Cutting planes from counting electrons and coupling spins: 11 electrons in 8 orbitals of the radical C=N[S] with its H4–C–N–S dihedral at 180°

The radical CH₂NS (SMILES C=N[S]), with its H4–C–N–S dihedral at 180°. Bond lengths in Å: C–N 1.26; N–S 1.55. We keep 11 electrons in 8 delocalized ROHF/6-31G* orbitals of the doublet, named by their main parts, and freeze the other 20. Filled in the mean field: 1 = σ(C–N), 2 = s(S), 3 = π(C–N) + p(S), 4 = π(N–S), 5 = π(C–N) − p(S). Half filled: 6 = π*(N–S). Empty: 7 = π*(C–N), 8 = σ*(C–N).

H = Σ h_pq E_pq + ½ Σ (pq|rs)(E_pq E_rs − δ_qr E_ps), where E_pq = a_p†a_q + b_p†b_q, and a and b annihilate up and down electrons. Our bounds are for this finite model, defined by these rounded integrals, with h_pq = h_qp, (pq|rs) = (qp|rs) = (rs|pq) and all others zero. Repulsion integrals under 15 were replaced by their mean field. All energies are in millihartree.
h11 = −5233, h22 = −4044, h33 = −4261, h44 = −4420, h55 = −3622, h66 = −3737, h77 = −3776, h88 = −3644, h12 = −19, h16 = −50, h18 = 473, h24 = −158, h26 = −46, h35 = −90, h37 = 564, h46 = −274, h57 = 241, h68 = −13
(11|11) = 827, (11|22) = 232, (11|33) = 502, (11|44) = 494, (11|55) = 335, (11|66) = 318, (11|77) = 543, (11|88) = 731, (22|22) = 541, (22|33) = 294, (22|44) = 320, (22|55) = 386, (22|66) = 427, (22|77) = 237, (22|88) = 223, (33|33) = 443, (33|44) = 429, (33|55) = 338, (33|66) = 328, (33|77) = 440, (33|88) = 472, (44|44) = 519, (44|55) = 326, (44|66) = 379, (44|77) = 412, (44|88) = 460, (55|55) = 364, (55|66) = 343, (55|77) = 320, (55|88) = 325, (66|66) = 412, (66|77) = 290, (66|88) = 301, (77|77) = 510, (77|88) = 546, (88|88) = 710
(13|13) = 54, (14|14) = 44, (15|15) = 23, (16|16) = 20, (17|17) = 27, (18|18) = 155, (23|23) = 20, (24|24) = 32, (25|25) = 70, (26|26) = 84, (34|34) = 18, (35|35) = 90, (37|37) = 110, (38|38) = 23, (46|46) = 94, (48|48) = 21, (56|56) = 16, (57|57) = 68, (78|78) = 42
(11|12) = 37, (11|16) = 36, (11|18) = −70, (11|24) = 48, (11|26) = 23, (11|35) = 135, (11|37) = −82, (11|46) = 135, (11|57) = 29, (11|68) = 22, (22|12) = −18, (22|18) = −26, (22|24) = −34, (22|26) = −22, (22|35) = −102, (22|46) = −77, (22|57) = −78, (22|68) = −18, (33|18) = −60, (33|24) = 29, (33|35) = 47, (33|37) = −84, (33|46) = 65, (44|18) = −102, (44|24) = 36, (44|26) = 28, (44|35) = 27, (44|37) = −112, (44|46) = 88, (44|57) = −42, (55|35) = −34, (55|46) = −18, (55|57) = −27, (66|18) = −47, (66|35) = −47, (66|37) = −41, (66|46) = −26, (66|57) = −56, (77|12) = 16, (77|18) = −23, (77|24) = 34, (77|26) = 17, (77|35) = 99, (77|37) = −49, (77|46) = 89, (77|57) = 41, (77|68) = 15, (88|12) = 32, (88|16) = 33, (88|18) = −36, (88|24) = 44, (88|26) = 22, (88|35) = 129, (88|37) = −55, (88|46) = 121, (88|57) = 49, (88|68) = 22
(12|35) = 16, (13|15) = 33, (13|78) = 43, (14|16) = 25, (14|46) = −18, (14|48) = −20, (15|78) = 27, (17|38) = 24, (17|58) = 15, (18|37) = 97, (18|46) = −39, (18|57) = 62, (18|68) = 16, (23|25) = −36, (24|26) = −29, (24|35) = 21, (24|37) = −17, (24|46) = 31, (25|27) = −24, (35|46) = 61, (35|57) = 51, (37|46) = −48, (37|57) = 55

How far can a lower bound on the energy E of the lowest doublet be raised by linear inequalities that can be derived by hand, with no new matrix conditions? The variational 2-RDM (two-electron reduced density matrix) lower bound, or bootstrap, is a semidefinite program. Its unknowns are the one- and two-body moments (expectation values), and it minimizes ⟨H⟩ under conditions that the true state meets. The moments that it finds, the minimizer, need not be those of any state. They can be taken real, and averaged over spin rotations and the changes of orbitals' signs that leave H unchanged. For an open shell, averaging over rotations makes the program smaller but the bound weaker. We start with the sum rules ⟨N⟩ = 11, ⟨E_pq N⟩ = 11⟨E_pq⟩ and ⟨S²⟩ = ¾, and with ⟨O†O⟩ ≥ 0 for every O that removes two electrons (the P condition), adds two (Q) or moves one (G). At each step we try several further conditions, and keep the cheapest that gains at least nine tenths as much as the best.

For orbital 1, say, α1 = a1†a1, β1 = b1†b1, α1′ = 1 − α1, n1 = E11, m1 = 2 − n1, q1 = n1 − 1, S1 is its spin, and z1, s1 and d1 project on zero, single and double occupation. A configuration lists the number of electrons in each orbital. The upper bound comes from a truncated configuration-interaction (CI) trial state, here multireference CISD (up to two electrons moved from 22222100 or 22121120), at −26965.026. Its main configurations, with their weights rounded down, are 22222100 94.4%, 22121120 1.2%, 22220120 1.0%, 22022120 1.0%, 22112210 0.67%, 12122111 0.45%. We build several such states with the help of full CI, which is affordable here, and pick one with a small error. Full CI also guides the search, by showing how much is left to gain. Numbers are computed in floating point unless they are called proved. Proved bounds are rounded outwards. Unproved energies and gains can be off by 1 in their last digit, as we round them so that they add up. Working uses the printed numbers, an expectation value given without working uses the unrounded moments, and a 0 may be a small number rounded.

Step 1. P, Q and G give −26970.757, which leaves a gap of 5.731. We show a few of the moments, rounded, in units of 10⁻⁴. We mostly pick ones that differ a lot from the trial state's, or that a test below depends on.
moment | meaning | trial state | minimizer
d8 | σ*(C–N) doubly occupied | 25 | 49
z1 | σ(C–N) empty | 24 | 37
S1·S7 | spin correlation of σ(C–N) and π*(C–N) | 17 | 32
S5·S6 | spin correlation of orbital 5 and π*(N–S) | 2 | 84
S6·S7 | spin correlation of π*(N–S) and π*(C–N) | 0 | −121
S7·S8 | spin correlation of π*(C–N) and σ*(C–N) | −32 | −57
E81E73 | electrons from σ(C–N) to σ*(C–N) and from orbital 3 to π*(C–N) | −1170 | −1319
Against the trial state, the minimizer changes the terms of H that move no electrons by +11.14. Among the others, it saves most on moving two electrons from σ(C–N) and orbital 3 to π*(C–N) and σ*(C–N) (−3.54), then a pair from σ(C–N) to σ*(C–N) (−2.87), then a pair from orbital 5 to π*(C–N) (−2.51).

To find the numbered tests, we scan thousands of simple inequalities at the minimizer, and pick a few that it breaks, favouring short ones with a large estimated gain. For contrast, we sometimes add one that it meets.

(1) X = α7 + α8 − β8 takes integer values, so X(X − 1) ≥ 0.
⟨½X(X − 1)⟩ = ⟨β8 + α7α8 − α7β8 − α8β8⟩ = 77 + 17 − 55 − 49 = −10, which is impossible. The trial state gives 15.8. Mixing in 10/25.8 ≈ 39% of the trial state would repair it, so alone it can close at most that much of the gap.

(2) The spin of π*(C–N) can couple to σ(C–N) only while that holds one electron, and S1·S7 is −¾ in a singlet and ¼ in a triplet. So S1·S7 ≤ ¼ s1.
⟨¼ s1 − S1·S7⟩ = ¼(75) − 32 = −13.25, which is impossible. The trial state gives 1.7.

(3) W = 3 S1·S8 + 2 S7·S8 vanishes unless σ*(C–N) has an unpaired electron. If only orbital 1 has one too, W ≥ −9/4, and if only 7 has, W ≥ −3/2. If both have, W is 5/4 in the quartet and −5/4 ± ½√7 in the doublets. So, rounding down, W ≥ −(21/8) s8.
⟨(21/8) s8 + 3 S1·S8 + 2 S7·S8⟩ = (21/8)(56) + 3(−42) + 2(−57) = −93, which is impossible. The trial state gives 9.9.

A triangle inequality says that the probabilities of an occupation pattern on three spin orbitals and of its opposite have a nonnegative sum.
A condition's cost is its number of Lagrange multipliers: one for an equation or inequality, and r(r + 1)/2 for each spin block with r rows, which makes 6304 for P, Q and G. Its gain is the rise in the bound when we add it and solve again.
condition | cost | gain
(1) alone | 1 | 0.099
(2) alone | 1 | 0.136
(3) alone | 1 | 0.625
(1) for every choice of orbitals | 56 | 0.099
(2) for every choice of orbitals | 56 | 0.203
(3) for every choice of orbitals | 336 | 0.631
all triangle inequalities | 1120 | 0.338
We keep (3) alone, and the gap falls to 5.106.

Step 2.
moment | meaning | trial state | minimizer
d8 | σ*(C–N) doubly occupied | 25 | 44
m1n8 | holes in σ(C–N) times electrons in σ*(C–N) | 168 | 233
S5·S6 | spin correlation of orbital 5 and π*(N–S) | 2 | 85
S6·S7 | spin correlation of π*(N–S) and π*(C–N) | 0 | −103
E81² | a pair from σ(C–N) to σ*(C–N) | −943 | −1140

(4) While π*(C–N) holds one electron, the other orbitals have spin 0 or 1, to make ½ in all. Then S7·S = ½(S² + S7² − (S − S7)²) is ¾ or −¼. So S7·S ≥ −¼ s7.
⟨S7·S⟩ = ⟨¾ s7 + S1·S7 + S2·S7 + S3·S7 + S4·S7 + S5·S7 + S6·S7 + S7·S8⟩ = ¾(189) + 19 + 0 + (−94) + (−20) + (−34) + (−103) + (−40) ≈ −130
⟨¼ s7 + S7·S⟩ = ¼(189) + (−130) ≈ −83, which is impossible. The trial state gives 37. So alone it can close at most 83/120 ≈ 69% of the gap.

(5) X = α7 + α8 − α1′ − α3′ takes integer values, so X(X − 1) ≥ 0.
⟨½X(X − 1)⟩ = ⟨α1′ + α3′ + α1′α3′ − α1′α7 − α1′α8 − α3′α7 − α3′α8 + α7α8⟩ = 71 + 241 + 13 − 27 − 71 − 240 − 24 + 21 = −16, which is impossible. The trial state gives 0.1.

(6) The spin of σ*(C–N) can't pair fully with σ(C–N) and π*(C–N) at once. They have spin j ≤ 1, and its product with a spin ½ is at least −(j + 1)/2. So S8·(S1 + S7) ≥ −s8.
⟨s8 + S1·S8 + S7·S8⟩ = 74 + (−38) + (−40) = −4, which is impossible. The trial state gives 2. So alone it can close at most 4/6 ≈ 67% of the gap.

condition | cost | gain
(4) alone | 1 | 0.038
(5) alone | 1 | 0.142
(6) alone | 1 | 0.090
(4) for every choice of orbitals | 8 | 0.063
(2) for every choice of orbitals | 56 | 0.069
(6) for every choice of orbitals | 168 | 0.096
all triangle inequalities | 1120 | 0.106
We keep (5) alone, and the gap falls to 4.964.

Step 3. The unit is now 10⁻⁵.
moment | meaning | trial state | minimizer
m1m5 | holes in σ(C–N) times holes in orbital 5 | 240 | 798
m1n8 | holes in σ(C–N) times electrons in σ*(C–N) | 1675 | 2308
S5·S6 | spin correlation of orbital 5 and π*(N–S) | 23 | 849
S6·S7 | spin correlation of π*(N–S) and π*(C–N) | −1 | −918
E81E73 | electrons from σ(C–N) to σ*(C–N) and from orbital 3 to π*(C–N) | −11697 | −12958

(7) X = α5′ + α8 + β8 − α1′ − β1′ takes integer values, so X(X − 1) ≥ 0.
⟨½X(X − 1)⟩ = ⟨α1′ + β1′ + α1′β1′ − α1′α5′ − β1′α5′ − α1′α8 − β1′α8 − α1′β8 − β1′β8 + α5′α8 + α5′β8 + α8β8⟩ = 724 + 724 + 428 − 185 − 213 − 708 − 446 − 446 − 708 + 121 + 178 + 420 = −111, which is impossible. The trial state gives 48. So alone it can close at most 111/159 ≈ 70% of the gap.

(8) The spin of π*(N–S) can couple to orbital 5 only while that holds one electron. So S5·S6 ≤ ¼ s5.
⟨¼ s5 − S5·S6⟩ = ¼(1989) − 849 ≈ −352, which is impossible. The trial state gives 402. So alone it can close at most 352/754 ≈ 47% of the gap.

condition | cost | gain
(7) alone | 1 | 0.037
(8) alone | 1 | 0.063
(7) and (8) | 2 | 0.091
(8) for every choice of orbitals | 56 | 0.108
(7) for every choice of orbitals | 168 | 0.038
(6) for every choice of orbitals | 168 | 0.112
all triangle inequalities | 1120 | 0.055
We keep (8) for every choice of orbitals, and the gap falls to 4.856.

Step 4. The unit is now 10⁻⁴.
moment | meaning | trial state | minimizer
s6 | π*(N–S) singly occupied | 9877 | 9760
m1n8 | holes in σ(C–N) times electrons in σ*(C–N) | 168 | 232
m5n7 | holes in orbital 5 times electrons in π*(C–N) | 756 | 943
S5·S6 | spin correlation of orbital 5 and π*(N–S) | 2 | 53
E81² | a pair from σ(C–N) to σ*(C–N) | −943 | −1117
Against the trial state, the minimizer changes the terms of H that move no electrons by +10.68. Among the others, it saves most on moving a pair from σ(C–N) to σ*(C–N) (−2.68), then two electrons from σ(C–N) and orbital 3 to π*(C–N) and σ*(C–N) (−2.67), then a pair from orbital 5 to π*(C–N) (−2.27).

(9) X = n8 − m1, the electrons in σ(C–N) and σ*(C–N) less 2, takes integer values, so X² ≥ X.
⟨X⟩ = ⟨n8 − m1⟩ = 162 − 144 = 18
⟨X²⟩ = ⟨m1 + n8 + 2 z1 + 2 d8 − 2 m1n8⟩ = 144 + 162 + 2(42) + 2(43) − 2(232) = 12
⟨½X(X − 1)⟩ = ½(12) − ½(18) = −3, which is impossible. The trial state gives 4.6. So alone it can close at most 3/7.6 ≈ 39% of the gap.

(10) X = β6 + α7 − α3′ − β4′ − α5′ takes integer values, so X(X − 1) ≥ 0.
⟨½X(X − 1)⟩ = ⟨α3′ + β4′ + α5′ + α3′β4′ + α3′α5′ − α3′β6 − α3′α7 + β4′α5′ − β4′β6 − β4′α7 − α5′β6 − α5′α7 + β6α7⟩ = 248 + 83 + 270 + 21 + 9 − 163 − 240 + 12 − 83 − 36 − 193 − 250 + 300 = −22, which is impossible. The trial state gives 6.4. So alone it can close at most 22/28.4 ≈ 77% of the gap.

condition | cost | gain
(9) alone | 1 | 0.009
(10) alone | 1 | 0.038
(9) for every choice of orbitals | 28 | 0.009
(6) for every choice of orbitals | 168 | 0.097
all triangle inequalities | 1120 | 0.100
We keep (6) for every choice of orbitals, and the gap falls to 4.759.

Step 5. The unit is now 10⁻⁵.
moment | meaning | trial state | minimizer
q6 | excess electrons in π*(N–S) | 1217 | 2424
z1 | σ(C–N) empty | 243 | 432
m1n8 | holes in σ(C–N) times electrons in σ*(C–N) | 1675 | 2317
S5·S6 | spin correlation of orbital 5 and π*(N–S) | 23 | 524
E81E73 | electrons from σ(C–N) to σ*(C–N) and from orbital 3 to π*(C–N) | −11697 | −13077

(11) X = α6 + α8 − α1′ − α4′ takes integer values, so X(X − 1) ≥ 0.
⟨½X(X − 1)⟩ = ⟨α1′ + α4′ + α1′α4′ − α1′α6 − α1′α8 − α4′α6 − α4′α8 + α6α8⟩ = 726 + 825 + 48 − 531 − 717 − 825 − 101 + 460 = −115, which is impossible. The trial state gives 60. So alone it can close at most 115/175 ≈ 66% of the gap.

(12) W = 3 S1·S8 − 5 S1·S7 vanishes unless σ(C–N) has an unpaired electron. If only orbital 8 has one too, W ≥ −9/4, and if only 7 has, W ≥ −5/4. If both have, W is −½ in the quartet and −3 or 4 in the doublets. So W ≥ −3 s1.
⟨3 s1 + 3 S1·S8 − 5 S1·S7⟩ = 3(588) + 3(−412) − 5(147) = −207, which is impossible. The trial state gives 178. So alone it can close at most 207/385 ≈ 54% of the gap.

(13) Let T = S1 + S2 + S8, the spin of σ(C–N), s(S) and σ*(C–N), and X = s8 − s1 − s2. If just 8 is singly occupied, X = 1 and a spin is left over, so T² ≥ ¾. Otherwise X ≤ 0. So T² ≥ ¾X.
⟨T² − ¾X⟩ = ⟨(3/2) s1 + (3/2) s2 + 2 S1·S2 + 2 S1·S8 + 2 S2·S8⟩ = (3/2)(588) + (3/2)(29) + 2(−1) + 2(−412) + 2(−1) = 97.5, so it holds. The trial state gives 338.

condition | cost | gain
(11) alone | 1 | 0.035
(12) alone | 1 | 0.027
(10) alone | 1 | 0.039
(13) for every choice of orbitals | 168 | 0.000
(12) for every choice of orbitals | 336 | 0.027
all triangle inequalities | 1120 | 0.060
We keep all triangle inequalities, and the gap falls to 4.699.

Erdahl's T1 condition is ⟨O†O + OO†⟩ ≥ 0 for any sum O of products of three annihilators. The three-body terms cancel. T2 is like T1, but for products of a creator followed by two annihilators. T2′ extends T2 by letting each of its two squares add its own single annihilators, on any of the same orbitals, to O.
These five additions cost 1346, and close 18% of the gap. Leaving out each addition in turn would lose 0.000, 0.135, 0.091, 0.057 and 0.060. So (3) could now be dropped. For comparison, P, Q and G would leave 3.418 with all of T1 at a cost of 15792, or 1.151 with all of T2′ at a cost of 164856. On top of all of T2′, our inequalities would add next to nothing.

For the member of the multiplet with Sz = S, which S₊ annihilates, instead of the average over rotations, P, Q and G alone would cost 18200 and leave an energy gap of 4.418.

For the conditions that we kept, the Lagrange multipliers write H as a constant plus terms with nonnegative expectation values (a sum-of-squares certificate, too long to print). Rounding them and the trial state, checking in exact arithmetic and rounding the result outwards proves −26969.725 ≤ E ≤ −26965.025.
Evaluating the certificate in the trial state shows where the remaining gap is, rounded so as to add up: 0.409 in P, 0.961 in Q, 3.001 in G, 0.002 in (5), 0.142 in (8) for every choice of orbitals, 0.050 in (6) for every choice of orbitals and 0.134 in all triangle inequalities. The other condition has under 0.001. Full CI gives −26965.940, so 0.914 of the gap is the trial state's own error.